Choosing moments to bound the energy of a six-site cluster with six bonds in the attractive Hubbard model

The six sites have one orbital each, and the six bonds are 1–2–3–4, 1–3, 2–6 and 3–5. The Hamiltonian is H = −t Σ hᵢⱼ + U Σ nᵢ↑nᵢ↓, where hᵢⱼ = Σσ (c†ᵢσ cⱼσ + h.c.) hops along a bond. Here t = −1 and U = −2, so energies are in units of |t|.

E₀ is the lowest energy of this finite lattice model with five electrons. Which of 12 families of constraints raise a lower bound on it most cheaply?

Bounds are rounded outwards (lower ones down, upper ones up). Unless stated otherwise, gaps and percentages come from the printed numbers.

The one-electron levels are −1.8723, −1.3703, 0 (twice), 0.7968 and 2.4458, so five free electrons leave an open shell, with one in the two orbitals at 0, at a total of −6.49. With the interaction, the best determinant found gives E₀ ≤ −8.81387, and a Lanczos vector of spin 1/2 over 300 determinants gives E₀ ≤ −9.04910. Their difference, 0.23523, serves as the correlation energy.

A ground state chosen with total Sᶻ = ½ makes the matrix ⟨A†B⟩ positive semidefinite for A, B in any list of operators, and has ⟨A†(Σnᵢ − 5)⟩ = ⟨A†(Sᶻ − ½)⟩ = 0, so the least ⟨H⟩ under these conditions is a lower bound. The first list has 1, cᵢσ, nᵢ, nᵢ↑nᵢ↓, cᵢ↑cᵢ↓, the spins Sᵢ and their adjoints. Operators that lead to an impossible sector are set to annihilate the state. Averaging over the symmetry (4↔5) leaves 155 unknown moments, and the bound is −10.48521, which up to rounding is the free value plus U for two pairs. No state has the optimal moments found. They make site 3 empty, single and double with probabilities p₀ = 0.472, p₁ = 0.000 and p₂ = 0.528, for which Cauchy–Schwarz limits √(⟨h₁₃⟩² + ⟨h₂₃⟩² + ⟨h₃₄⟩² + ⟨h₃₅⟩²) to √(8p₁)(√p₀ + √p₂) = 0.00, yet they have √(0.912² + 0.640² + 1.159² + 1.159²) = 1.98.

At site 2 the equations of motion are
  [c₂↑, H] = c₁↑ + c₃↑ + c₆↑ − 2n₂↓c₂↑,
  [n₂↓c₂↑, H] = −2n₂↓c₂↑ + (n₂↓c₁↑ − S⁻₂c₁↓ + c†₁↓c₂↑c₂↓) + (n₂↓c₃↑ − S⁻₂c₃↓ + c†₃↓c₂↑c₂↓) + (n₂↓c₆↑ − S⁻₂c₆↓ + c†₆↓c₂↑c₂↓).
They suggest some of these 12 candidates, each taken together with adjoints, spin-rotated images and i ↔ j:
- Hubbard operators: nᵢ↓cᵢ↑ on the 6 sites
- bond hops: c†ᵢσ cⱼσ′ on the 6 bonds
- bond pairs: cᵢσ cⱼσ′ on the 6 bonds
- spin-dressed electrons: Sᶻᵢcⱼ↑ + S⁻ᵢcⱼ↓ on the 6 bonds
- charge-dressed electrons: nᵢcⱼ↑ on the 6 bonds
- pair-dressed holes: c†ⱼ↓cᵢ↑cᵢ↓ on the 6 bonds
- assisted hops: Σσ (nᵢ,−σ − ½)c†ᵢσ cⱼσ on the 6 bonds
- distant spin dressings: Sᶻᵢcₖ↑ + S⁻ᵢcₖ↓ on the 7 pairs i, k two bonds apart
- distant charge dressings: nᵢcₖ↑ on the 7 pairs i, k two bonds apart
- two-site density matrices: ρ ⪰ 0 on the 6 bonds
- three-site density matrices: ρ ⪰ 0 on the 8 connected triples
- stationarity conditions: ⟨[H, A†B]⟩ = 0, true of any eigenstate, for A and B of the form cᵢ↑ or nᵢ↓cᵢ↑

Each round tries every candidate left. The table gives the share of the remaining gap that it closes, and in brackets the moments that it adds. Of those that close at least 2% and a third of the round's largest share, the best per added moment is kept. A row ends when its family is kept. We stop after six rounds. Figures for sets whose bounds aren't printed use unrounded values.

candidate | round 1 | round 2 | round 3 | round 4 | round 5 | round 6
Hubbard operators | 89% (64) | 78% (34)
bond hops | 81% (228) | 64% (208) | 18% (208) | 26% (171) | 13% (153) | 11% (123)
bond pairs | 0% (117) | 10% (97) | 1% (97) | 22% (57) | 3% (57) | 3% (57)
spin-dressed electrons | 54% (182) | 24% (152) | 25% (210) | 32% (278) | 46% (326) | 54% (412)
charge-dressed electrons | 0% (164) | 15% (134) | 34% (186) | 49% (229)
pair-dressed holes | 0% (141) | 30% (121) | 39% (185)
assisted hops | 41% (226) | 18% (196) | 1% (191) | 1% (168) | 0% (144) | 0.2% (136)
distant spin dressings | <0.1% (185) | 6% (185) | 15% (215) | 17% (340) | 16% (452) | 28% (486)
distant charge dressings | 0% (172) | 2% (172) | 19% (196) | 25% (313) | 47% (297)
two-site density matrices | 53% (30)
three-site density matrices | 85% (979) | 69% (949) | 58% (921) | 73% (792) | 68% (667) | 71% (640)
stationarity conditions | 0% (82) | 4% (72) | 13% (57) | 9% (57) | 3% (57) | 3% (57)

round | added | moments | largest block | seconds for the kept set | E₀ ≥ | gap/correlation energy
1 | two-site density matrices | 185 | 14 | 0.1 | −9.71850 | 285%
2 | Hubbard operators | 219 | 14 | 0.1 | −9.19779 | 63%
3 | pair-dressed holes | 404 | 20 | 0.2 | −9.13970 | 39%
4 | charge-dressed electrons | 633 | 30 | 0.4 | −9.09493 | 19%
5 | distant charge dressings | 930 | 36 | 0.9 | −9.07349 | 10%
6 | spin-dressed electrons | 1342 | 46 | 1.9 | −9.06042 | 4.8%

The pair-dressed holes work together with the two-site density matrices: they raise the bound by under 0.001 in round 1, but by 0.201 in round 2. Once the Hubbard operators are in, the gain from three-site density matrices falls from 0.460 to 0.087. Leaving one family out of the final set multiplies its gap by 1.03 (two-site density matrices), 5.7 (Hubbard operators), 3.5 (pair-dressed holes), 3.8 (charge-dressed electrons), 2.2 (distant charge dressings) and 2.2 (spin-dressed electrons).

Here are some uncertified moments of the optima found, beside the symmetry-averaged trial state's. Some spin correlations are left out.

moment | round 1 | round 2 | round 6 | trial state
⟨n₁⟩ | 0.889 | 1.091 | 1.239 | 1.265
⟨n₂⟩ | 1.148 | 1.069 | 1.099 | 1.097
⟨n₃⟩ | 1.108 | 1.079 | 1.134 | 1.147
⟨n₄⟩ | 0.608 | 0.489 | 0.364 | 0.339
⟨n₆⟩ | 0.639 | 0.783 | 0.800 | 0.814
⟨n₁↑n₁↓⟩ | 0.349 | 0.374 | 0.412 | 0.418
⟨n₂↑n₂↓⟩ | 0.464 | 0.335 | 0.348 | 0.345
⟨n₃↑n₃↓⟩ | 0.439 | 0.333 | 0.363 | 0.368
⟨n₄↑n₄↓⟩ | 0.140 | 0.141 | 0.070 | 0.059
⟨n₆↑n₆↓⟩ | 0.178 | 0.234 | 0.200 | 0.201
⟨h₁₂⟩ | −1.108 | −1.089 | −1.084 | −1.084
⟨h₁₃⟩ | −0.840 | −0.890 | −0.956 | −0.969
⟨h₂₃⟩ | −0.958 | −0.696 | −0.709 | −0.709
⟨h₂₆⟩ | −1.284 | −1.320 | −1.340 | −1.347
⟨h₃₄⟩ | −1.055 | −1.043 | −1.023 | −1.020
⟨S₁·S₂⟩ | – | – | −0.074 | −0.074
⟨S₁·S₃⟩ | – | – | −0.062 | −0.064
⟨S₂·S₃⟩ | – | – | −0.041 | −0.041
⟨S₂·S₆⟩ | – | – | −0.110 | −0.110
⟨S₃·S₄⟩ | – | – | −0.077 | −0.078

With the multipliers checked in interval arithmetic, the families kept give −9.06042 ≤ E₀ ≤ −9.04910. For other values of U, here is the bracket with the first list and Hubbard operators, and the share of it that one more family closes.

U | −8 | 1 | 2 | 4 | 8 | 16
E₀ ≤ | −19.406 | −5.618 | −4.954 | −4.102 | −3.363 | −2.912
E₀ ≥ | −20.161 | −5.671 | −5.124 | −4.552 | −4.139 | −3.893
bond hops | 29% | 8% | 14% | 27% | 29% | 23%
bond pairs | 0% | 0% | 0% | 0% | 0% | 0%
spin-dressed electrons | 28% | 41% | 52% | 66% | 74% | 76%
charge-dressed electrons | 47% | 28% | 25% | 32% | 47% | 60%
pair-dressed holes | 47% | 27% | 23% | 20% | 16% | 7%
assisted hops | 28% | 0% | 1% | 19% | 49% | 73%
distant spin dressings | 5% | 43% | 41% | 36% | 26% | 20%
distant charge dressings | 14% | 15% | 8% | 6% | 5% | 7%
two-site density matrices | 48% | 12% | 14% | 34% | 57% | 77%
three-site density matrices | 84% | 62% | 64% | 74% | 84% | 92%
stationarity conditions | 8% | 1% | 3% | 8% | 10% | 7%